A wire network of six cells at flux 3/10 per square

· 1 · · · ·
2 2 3 3 3 4
5 · · 6 · ·

Equal digits mark the unit squares of one cell, and thin wires follow the cells' outlines. With f = 3/10 flux quanta per square, bound the lowest eigenvalue λ of (−i d/ds − a)², where a is the vector potential along a wire and junctions are Kirchhoff. In a superconductor, λ sets the Little–Parks shift of Tc.

Bounds are rounded outwards (lower ones down, upper ones up). Percentages come from the printed bounds.

From the picture's lower left corner, the junctions are at A(1, 2), B(2, 2), C(5, 2), D(0, 1), E(1, 1), F(2, 1), G(3, 1), H(4, 1), I(5, 1). A ring of length P whose flux is δ from an integer costs at least (2πδ/P)². Share out each wire's kinetic energy among rings:

cells enclosed | wires | P | flux | level | share | share×level ≥
1 | AB AB′ | 4 | 3/10 | 9π²/400 | 1/3 | 0.0740
2 | AB AD BF DE EF | 6 | 3/5 | 4π²/225 | 1/6 | 0.0292
4 | CI CI′ | 4 | 3/10 | 9π²/400 | 1/6 | 0.0370
5 | DE DE′ | 4 | 3/10 | 9π²/400 | 1/3 | 0.0740
6 | GH GH′ | 4 | 3/10 | 9π²/400 | 1/6 | 0.0370
2, 3 | AB AD BC CI DE EF FG GH HI | 12 | 3/2 | π²/144 | 1/2 | 0.0342
1, 2, 5 | AB′ AD BF DE′ EF | 10 | 6/5 | π²/625 | 1/3 | 0.0052
3, 4, 6 | BC BF CI′ FG GH′ HI | 12 | 3/2 | π²/144 | 1/2 | 0.0342

No wire's shares may exceed 1 in all, and each wire collects share×level from every ring through it. The phase θ is for later.

wire | cells beside it | ℓ | θ = 2πf∫x dy | share used | cost per probability
AB | 1, 2 | 1 | 0 | 1 | 0.0740 + 0.0292 + 0.0342 = 0.1374
AB′ | 1 | 3 | −3π/5 | 2/3 | 0.0740 + 0.0052 = 0.0792
AD | 2 | 2 | 0 | 1 | 0.0292 + 0.0342 + 0.0052 = 0.0686
BC | 3 | 3 | 0 | 1 | 0.0342 + 0.0342 = 0.0684
BF | 2, 3 | 1 | −6π/5 | 1 | 0.0292 + 0.0052 + 0.0342 = 0.0686
CI | 3, 4 | 1 | −3π | 2/3 | 0.0370 + 0.0342 = 0.0712
CI′ | 4 | 3 | −18π/5 | 2/3 | 0.0370 + 0.0342 = 0.0712
DE | 2, 5 | 1 | 0 | 1 | 0.0292 + 0.0740 + 0.0342 = 0.1374
DE′ | 5 | 3 | 3π/5 | 2/3 | 0.0740 + 0.0052 = 0.0792
EF | 2 | 1 | 0 | 1 | 0.0292 + 0.0342 + 0.0052 = 0.0686
FG | 3 | 1 | 0 | 1 | 0.0342 + 0.0342 = 0.0684
GH | 3, 6 | 1 | 0 | 2/3 | 0.0370 + 0.0342 = 0.0712
GH′ | 6 | 3 | 3π/5 | 2/3 | 0.0370 + 0.0342 = 0.0712
HI | 3 | 1 | 0 | 1 | 0.0342 + 0.0342 = 0.0684

The cheapest wire bounds the whole, so λ ≥ 0.0684, set by BC, FG and HI. From above, London's trial state has constant modulus. If its phase winds (0, 1, 1, 0, 0, 0) times around the cells, its loop currents 2πj obey Kirchhoff's equations, with lengths as resistances and winding − flux as the source:

4j₁ − j₂ = −3/10
−j₁ + 6j₂ − j₃ − j₅ = 1 − 3/5
−j₂ + 8j₃ − j₄ − j₆ = 1 − 9/10
−j₃ + 4j₄ = −3/10
−j₂ + 4j₅ = −3/10
−j₃ + 4j₆ = −3/10

Thus j ≈ (−0.06366, 0.04534, −0.00062, −0.07516, −0.06366, −0.07516), and Σj×(right side) ≈ 0.10137. Times 4π², over the total length 25, this gives λ ≤ 0.1601. The windings (0, 0, 1, 0, 0, 0) give the next-lowest value, 0.3112.

Solving on each wire gives an exact count. The levels below k² number Σ⌊kℓ/π⌋ plus the negative pivots of the Hermitian matrix with diagonal Σ cot kℓ and off-diagonals −Σexp(iθ)/sin kℓ.

Here every kℓ is below π, so only the pivots count.

k | pivots, A to I | count
0.3901 | 3.87, 4.07, 2.99, 3.11, 3.25, 3.17, 3.10, 3.25, 0.0022 | 0
0.3902 | 3.86, 4.07, 2.99, 3.11, 3.25, 3.17, 3.10, 3.25, −0.0024 | 1

The count gives 0.152178 ≤ λ ≤ 0.152257. The rings reach 45% of that upper bound, and London's exceeds it by 5.2%.

The three methods at this and other fields:

flux f | rings' bound, best shares | λ | London's bound | windings
1/20 | 0.0117 | 0.0168 to 0.0169 | 0.0169 | (0, 0, 0, 0, 0, 0)
1/10 | 0.0447 | 0.0666 to 0.0667 | 0.0675 | (0, 0, 0, 0, 0, 0)
1/5 | 0.0606 | 0.119 to 0.120 | 0.145 | (0, 0, 1, 0, 0, 0)
3/10 | 0.0685 | 0.152178 to 0.152257 | 0.161 | (0, 1, 1, 0, 0, 0)
2/5 | 0.0476 | 0.237 to 0.238 | 0.288 | (0, 1, 1, 0, 0, 0)
1/2 | 0.106 | 0.289 to 0.290 | 0.409 | (0, 1, 2, 0, 1, 0)